LiH₂⁴⁺ as an isosceles triangle with an apex of 120°: a lower bound from the local energy, built term by term

An electron moves around these fixed nuclei, with positions (x, y, z) in bohr:
  1: charge 3 at (−0.03, 0, 0)
  2: charge 1 at (0.47, 0.87, 0)
  3: charge 1 at (0.47, −0.87, 0)
E is the ground-state energy. In atomic units, without the constant repulsion between the nuclei, H = −∇²/2 + V, where V is the sum over the nuclei of −(charge)/(distance from the nucleus). Write Δ for ∇².
A variational calculation with many Gaussians gives E ≈ −6.508 (computed). The task is to prove a lower bound without a basis set.

Terms that are alike share a coefficient, and are written as sums:
  Σ is over all the nuclei
  Σ_A is over nucleus 1
  Σ_B is over nuclei 2 and 3
  Σ_K is over the pairs (1, 2) and (1, 3), 1.0 apart
  Σ_L is over the pair (2, 3), 1.7 apart
Inside a sum, a is the electron's distance from the first nucleus and b from the second. So |∇a| = 1 and Δa = 2/a, and c = ∇a·∇b is the cosine of the angle between the directions to the two nuclei. Also r² = x² + y² + z².

The local energy of φ = exp(−S) is
  W = Hφ/φ = V + ΔS/2 − |∇S|²/2.
For any state ψ, integration by parts gives ⟨ψ|H − W|ψ⟩ = ∫|∇ψ − ψ∇φ/φ|²/2 ≥ 0, so E ≥ inf W (Barta's inequality). Here S must be finite inside the region. It may have cusps, but no kink across a surface, which would add a delta function to W. W is concave in the coefficients of S, so optimizing them is a convex problem with one constraint for each configuration, and only a few constraints are active. Adding a multiple of f to S changes W at the rate Δf/2 − ∇S·∇f. It can raise the best bound by at most its coefficient times the sum of these rates, weighted by the active constraints' Lagrange multipliers. Limits are for ε → 0⁺. Where W diverges, the constraint is that its leading coefficient is not negative, and the rates are those of that coefficient. The rates use the printed coefficients. Multipliers and optimized values are only computed. The multipliers add up to 1, apart from those where W diverges, and negligible ones are left out. “Proved” means that W ≥ the bound was verified for all configurations by interval arithmetic on boxes, with 1/r as a coordinate far away, and with each pole bounded through its coefficient. Proved bounds are rounded down, and the gaps and their percentages come from the bounds and E as printed.

Start with S = α Σ_A(a) + β Σ_B(a), a product of orbitals on all the nuclei. W's poles at the nuclei must not be negative, so α ≥ 3 and β ≥ 1. But far away all the ∇a are parallel, so |∇S|² tends to at least 25, and the best bound is only −25/2. S needs each cusp only near its own nucleus.

Each new term comes from a scan of simple ones, with additive constants sized from the variational calculation. Every candidate in turn is added, with all the coefficients roughly optimized, and one is picked by how close its bound comes to the computed E, with a penalty for a long formula. The other candidates shown are sampled afterwards, favouring those that gain, but leaving out any that beat it or nearly tie. Pairs of the candidates shown are tried too, though some may be skipped. A pair is kept only if it looks clearly better than those tried that include the term picked and have no tiny coefficient. The search also tries dropping a term that it added earlier. These tries are reported only when they are adopted.

Round 1. About 200 candidates are tried for a term γf, including these:
  f = ln(30 Σ_A(exp(−1.5a)) + Σ_B(exp(−1.5a))).
  f = ln(Σ(exp(−3a))), for which, with m for the sum, ∇m = Σ((−3 exp(−3a))∇a), Δm = Σ((9 − 6/a) exp(−3a)) and Δf = Δm/m − |∇m|²/m².
  f = Σ_K(ab/(1 + a + b)), Δf = Σ_K(2a/(b(1 + a + b)) + 2b/(a(1 + a + b)) + 2c/(1 + a + b) − 2a(2 + c)/(1 + a + b)² − 2b(2 + c)/(1 + a + b)² + 4ab(1 + c)/(1 + a + b)³).
  f = Σ_L(ln(a + b)), Δf = Σ_L(2/(a(a + b)) + 2/(b(a + b)) − 2(1 + c)/(a + b)²).
With all the coefficients optimized again:
  f | best γ | bound
  ln(30 Σ_A(exp(−1.5a)) + Σ_B(exp(−1.5a))) | −5.0 | −6.60
  ln(Σ(exp(−3a))) | −0.31 | −6.76
  Σ_K(ab/(1 + a + b)) | 1.9 | −7.13
  Σ_L(ln(a + b)) | 0.095 | −12.11
Keep ln(30 Σ_A(exp(−1.5a)) + Σ_B(exp(−1.5a))), so that S = α Σ_A(a) + β Σ_B(a) + γ ln(30 Σ_A(exp(−1.5a)) + Σ_B(exp(−1.5a))).
With γ = −5, β = 0.07 and α = −4.36, E ≥ −6.607 is proved, which leaves a gap of 0.099 to the computed E.
At the optimum, the active constraints are:
  (1) (0.54, 0, 0), 0.57 from nucleus 1: multiplier 0.53
  (2) (−0.25, 0, 0), 0.22 from nucleus 1: multiplier 0.45
  (3) (0.29, 0.87, 0), 0.18 from nucleus 2: multiplier 0.02

Round 2. About 190 candidates are tried for a term δf, including these:
  f = (x³ − 3xy²)/(0.05 + r²)³, Δf = −54x³/(0.05 + r²)⁴ + 162xy²/(0.05 + r²)⁴ + 48r²x³/(0.05 + r²)⁵ − 144r²xy²/(0.05 + r²)⁵.
  f = 1/(0.05 + r²), Δf = 8r²/(0.05 + r²)³ − 6/(0.05 + r²)².
  f = Σ_K(1/(a + b)), Δf = Σ_K(−2/(a(a + b)²) − 2/(b(a + b)²) + 4(1 + c)/(a + b)³).
  f = Σ_B(√(0.5 + a²)), Δf = Σ_B(3/√(0.5 + a²) − a²/((0.5 + a²)√(0.5 + a²))).
  f = Σ_B(√(0.2 + a²)), Δf = Σ_B(3/√(0.2 + a²) − a²/((0.2 + a²)√(0.2 + a²))).
  f = ln(Σ(1/(0.1 + a²))), for which, with m for the sum, ∇m = Σ((−2a/(0.1 + a²)²)∇a), Δm = Σ(8a²/(0.1 + a²)³ − 6/(0.1 + a²)²) and Δf = Δm/m − |∇m|²/m².
  f = Σ_K(ln(a + b)), Δf = Σ_K(2/(a(a + b)) + 2/(b(a + b)) − 2(1 + c)/(a + b)²).
With all the coefficients optimized again:
  f | rates at (1), (2), (3) | weighted sum | best δ | bound
  (x³ − 3xy²)/(0.05 + r²)³ | −31, 1300, −3.0 | 570 | 0.000019 | −6.597
  1/(0.05 + r²) | 30, 64, 6.2 | 45 | 0.00052 | −6.589
  Σ_K(1/(a + b)) | 1.6, 2.4, −2.0 | 1.9 | 0.033 | −6.553
  Σ_B(√(0.5 + a²)) | 1.78, −1.73, 0.410 | 0.17 | 0.10 | −6.595
  Σ_B(√(0.2 + a²)) | 1.84, −2.02, 1.27 | 0.092 | 0.16 | −6.600
  ln(Σ(1/(0.1 + a²))) | 3.5, −4.4, −15 | −0.43 | −0.0073 | −6.603
  Σ_K(ln(a + b)) | −1.3, −1.5, 2.1 | −1.3 | −0.056 | −6.540
Keep Σ_K(ln(a + b)), so that S = α Σ_A(a) + β Σ_B(a) + γ ln(30 Σ_A(exp(−1.5a)) + Σ_B(exp(−1.5a))) + δ Σ_K(ln(a + b)).
With δ = −0.056, γ = −5.6, β = 0.11 and α = −5.165, E ≥ −6.542 is proved, which leaves a gap of 0.034.
At the optimum, the active constraints are:
  (1) (−0.37, 0, 0), 0.34 from nucleus 1: multiplier 0.5
  (2) (0.14, 0.41, 0), 0.44 from nucleus 1: multiplier 0.5
  (3) (ε − 0.03, 0, 0), on nucleus 1: εW → α − 1.48γ + 1.99δ − 3 (to three digits), multiplier 0.37

Round 3. About 190 candidates are tried for a term ηf, including these:
  f = Σ_K(a/(1 + b)), Δf = Σ_K(2/(a(1 + b)) − 2a/(b(1 + b)²) − 2c/(1 + b)² + 2a/(1 + b)³).
  f = z²/√(0.05 + r²), Δf = −7z²/((0.05 + r²)√(0.05 + r²)) + 3r²z²/((0.05 + r²)²√(0.05 + r²)) + 2/√(0.05 + r²).
  f = Σ_L((a − b)²/(a + b)²), Δf = Σ_L(4(a − b)/(a(a + b)²) − 4(a − b)/(b(a + b)²) + 4(1 − c)/(a + b)² − 4(a − b)²/(a(a + b)³) − 4(a − b)²/(b(a + b)³) + 12(1 + c)(a − b)²/(a + b)⁴).
  f = z²/√(0.2 + r²), Δf = −7z²/((0.2 + r²)√(0.2 + r²)) + 3r²z²/((0.2 + r²)²√(0.2 + r²)) + 2/√(0.2 + r²).
  f = Σ_K((a − b)³), Δf = Σ_K(−6a²/b + 30a + 6b²/a − 30b − 12ac + 12bc).
With all the coefficients optimized again:
  f | rates at (1), (2), (3) | weighted sum | best η | bound
  Σ_K(a/(1 + b)) | −0.28, −0.74, 1.0 | −0.14 | −0.13 | −6.532
  z²/√(0.05 + r²) | 2.3, 2.1, 0 | 2.2 | 0.00078 | −6.540
  Σ_L((a − b)²/(a + b)²) | 0.35, −2.0, 0 | −0.83 | −0.00093 | −6.540
  z²/√(0.2 + r²) | 1.7, 1.6, 0 | 1.7 | 0.00085 | −6.540
  Σ_K((a − b)³) | 1.9, −0.30, 6.0 | 3.0 | 0.0053 | −6.526
Keep Σ_K((a − b)³), so that S = α Σ_A(a) + β Σ_B(a) + γ ln(30 Σ_A(exp(−1.5a)) + Σ_B(exp(−1.5a))) + δ Σ_K(ln(a + b)) + η Σ_K((a − b)³).
With η = 0.0053, δ = −0.065, γ = −5.13, β = 0.1293 and α = −4.485, E ≥ −6.5268 is proved, which leaves a gap of 0.019.
At the optimum, the active constraints are:
  (1) (−0.41, 0, 0), 0.38 from nucleus 1: multiplier 0.54
  (2) (0.16, 0.28, 0), 0.34 from nucleus 1: multiplier 0.41
  (3) (0.3, 0.74, 0), 0.21 from nucleus 2: multiplier 0.04
  (4) (0, 0, 0), 0.030 from nucleus 1: multiplier 0.01

Round 4. About 180 candidates are tried for a term ζf, including these:
  f = ln(0.05 + r²), Δf = 6/(0.05 + r²) − 4r²/(0.05 + r²)².
  f = ln(0.5 + r²), Δf = 6/(0.5 + r²) − 4r²/(0.5 + r²)².
  f = Σ_L((a − b)²), Δf = Σ_L(12 − 4a/b − 4b/a − 4c).
  f = Σ_K(1/(a + b)).
With all the coefficients optimized again:
  f | rates at (1), (2), (3), (4) | weighted sum | best ζ | bound
  ln(0.05 + r²) | −5.4, −0.91, −3.2, 60 | −2.8 | −0.0034 | −6.5237
  ln(0.5 + r²) | −0.22, 1.4, −1.3, 6 | 0.46 | 0.0036 | −6.5254
  Σ_L((a − b)²) | 2.0, −2.1, −19, 3.1 | −0.51 | −0.0024 | −6.5258
  Σ_K(1/(a + b)) | 3.2, −3.1, −4.4, −61 | −0.33 | −0.037 | −6.5159
Keep Σ_K(1/(a + b)), so that S = α Σ_A(a) + β Σ_B(a) + γ ln(30 Σ_A(exp(−1.5a)) + Σ_B(exp(−1.5a))) + δ Σ_K(ln(a + b)) + η Σ_K((a − b)³) + ζ Σ_K(1/(a + b)).
With ζ = −0.037, η = 0.0042, δ = −0.122, γ = −5.21, β = 0.1487 and α = −4.5557, E ≥ −6.5162 is proved, which leaves a gap of 0.0082.

In all, S = −4.5557 Σ_A(a) + 0.1487 Σ_B(a) − 5.21 ln(30 Σ_A(exp(−1.5a)) + Σ_B(exp(−1.5a))) − 0.122 Σ_K(ln(a + b)) + 0.0042 Σ_K((a − b)³) − 0.037 Σ_K(1/(a + b))
gives E ≥ −6.5162. The gap is 0.13% of the binding energy, −E.